The spectral gap from a supersymmetric partner

(a) On the line let W = −(3/2)e^(−2x) − (3/2)e^(−x) + 4 and H₋ = −d²/dx² + W² − W′. Bound the gap Δ above its ground state.
(b) As in (a), with W = −3e^(−2x) − (3/2)e^(−x) + 4.

Bounds are rounded outwards (lower ones down, upper ones up). Percentages come from the rounded numbers as printed.

(a) With Q = d/dx + W, H₋ = Q†Q annihilates the normalizable exp(−∫W). QQ† has the same spectrum without that zero, so Δ is the lowest level of H = QQ† = −d²/dx² + V, with V = W² + W′. Put y = e^(−x) > 0, so that y′ = −y and V = 9y⁴/4 + 9y³/2 − 27y²/4 − 21y/2 + 16.

The Bakry–Émery bound Δ ≥ inf 2W′ says nothing, as 2W′ = 6y² + 3y gets down to 0.

For real w(x), integrating ‖ψ′ + wψ‖² by parts gives H = A†A + U, with A = d/dx + w and U = V + w′ − w². As A†A ≥ 0, Δ ≥ inf U, and a number lies under U if the difference can be written with no negative term.

With w = ay², U = (9/4 − a²)y⁴ + 9y³/2 − (2a + 27/4)y² − 21y/2 + 16, and inf U is largest near a = −0.932. For w = −y²,
  w′ = 2y² and w² = y⁴
  U = 5y⁴/4 + 9y³/2 − 19y²/4 − 21y/2 + 16
  U − 32/5 = 5y⁴/4 + 9y³/2 − 19y²/4 − 21y/2 + 48/5 = y(y − 1)²(5y/4 + 7) + 8(y − 35/32)² + 19/640 ≥ 0
so Δ ≥ 32/5 = 6.4.

With w = by + a, U = 9y⁴/4 + 9y³/2 − (b² + 27/4)y² − (2ab + b + 21/2)y + 16 − a², and inf U is largest near a = 2.74 and b = −3.13. For w = 11/4 − 3y,
  w′ = 3y and w² = 9y² − 33y/2 + 121/16
  U = 9y⁴/4 + 9y³/2 − 63y²/4 + 9y + 135/16
  U − 135/16 = 9y⁴/4 + 9y³/2 − 63y²/4 + 9y = y(y − 1)²(9y/4 + 9) ≥ 0
so Δ ≥ 135/16 > 8.437.

No orthogonality is needed for an upper bound on the partner. Take ψ = φ = y⁴ e^(−5y), so that ψ′/φ = 5y − 4. Averaging over the normalized φ², ⟨yⁿ⁺¹⟩/⟨yⁿ⟩ = (n + 8)/10, so ⟨y⟩ = 4/5, ⟨y²⟩ = 18/25, ⟨y³⟩ = 18/25 and ⟨y⁴⟩ = 99/125. Then
  kinetic = ⟨25y² − 40y + 16⟩ = 18 − 32 + 16 = 2
  potential = ⟨9y⁴/4 + 9y³/2 − 27y²/4 − 21y/2 + 16⟩ = 891/500 + 81/25 − 243/50 − 42/5 + 16 = 3881/500
and Δ ≤ 2 + 3881/500 = 4881/500 = 9.762.

So 8.437 ≤ Δ ≤ 9.762, a gap of 14% of Δ itself. Numerically (uncertified) Δ ≈ 9.6862. On the same scale the lower bounds 6.400 and 8.437 miss it by 34% and 13%, and the upper by 0.78%.

(b) Put y = e^(−x) > 0, so that y′ = −y and V = 9y⁴ + 9y³ − 63y²/4 − 21y/2 + 16.

The Bakry–Émery bound Δ ≥ inf 2W′ says nothing, as 2W′ = 12y² + 3y gets down to 0.

With w = ay², U = (9 − a²)y⁴ + 9y³ − (2a + 63/4)y² − 21y/2 + 16, and inf U is largest near a = −1.56. For w = −2y²,
  w′ = 4y² and w² = 4y⁴
  U = 5y⁴ + 9y³ − 47y²/4 − 21y/2 + 16
  U − 53/8 = 5y⁴ + 9y³ − 47y²/4 − 21y/2 + 75/8 = (y − 5/6)²(5y² + 432y/25 + 27/2) + 4y³/75 + 7y²/90 ≥ 0
so Δ ≥ 53/8 = 6.625.

With w = by² + a, U = (9 − b²)y⁴ + 9y³ − (2ab + 2b + 63/4)y² − 21y/2 + 16 − a², and inf U is largest near a = 1.39 and b = −3.00. For w = 3/2 − 3y²,
  w′ = 6y² and w² = 9y⁴ − 9y² + 9/4
  U = 9y³ − 3y²/4 − 21y/2 + 55/4
  U − 145/16 = 9y³ − 3y²/4 − 21y/2 + 75/16 = (y − 2/3)²(9y + 33/4) + 3(y − 7/12)² ≥ 0
so Δ ≥ 145/16 > 9.062.

Take ψ = φ = y^(13/3) e^(−20y/3), so that ψ′/φ = 20y/3 − 13/3. Averaging over the normalized φ², ⟨yⁿ⁺¹⟩/⟨yⁿ⟩ = (3n + 26)/40, so ⟨y⟩ = 13/20, ⟨y²⟩ = 377/800, ⟨y³⟩ = 377/1000 and ⟨y⁴⟩ = 2639/8000. Then
  kinetic = ⟨400y²/9 − 520y/9 + 169/9⟩ = 377/18 − 338/9 + 169/9 = 13/6
  potential = ⟨9y⁴ + 9y³ − 63y²/4 − 21y/2 + 16⟩ = 23751/8000 + 3393/1000 − 23751/3200 − 273/40 + 16 = 25967/3200
and Δ ≤ 13/6 + 25967/3200 = 98701/9600 < 10.282.

So 9.062 ≤ Δ ≤ 10.282, a gap of 12% of Δ itself. Numerically (uncertified) Δ ≈ 10.2003. On the same scale the lower bounds 6.625 and 9.062 miss it by 35% and 11%, and the upper by 0.80%.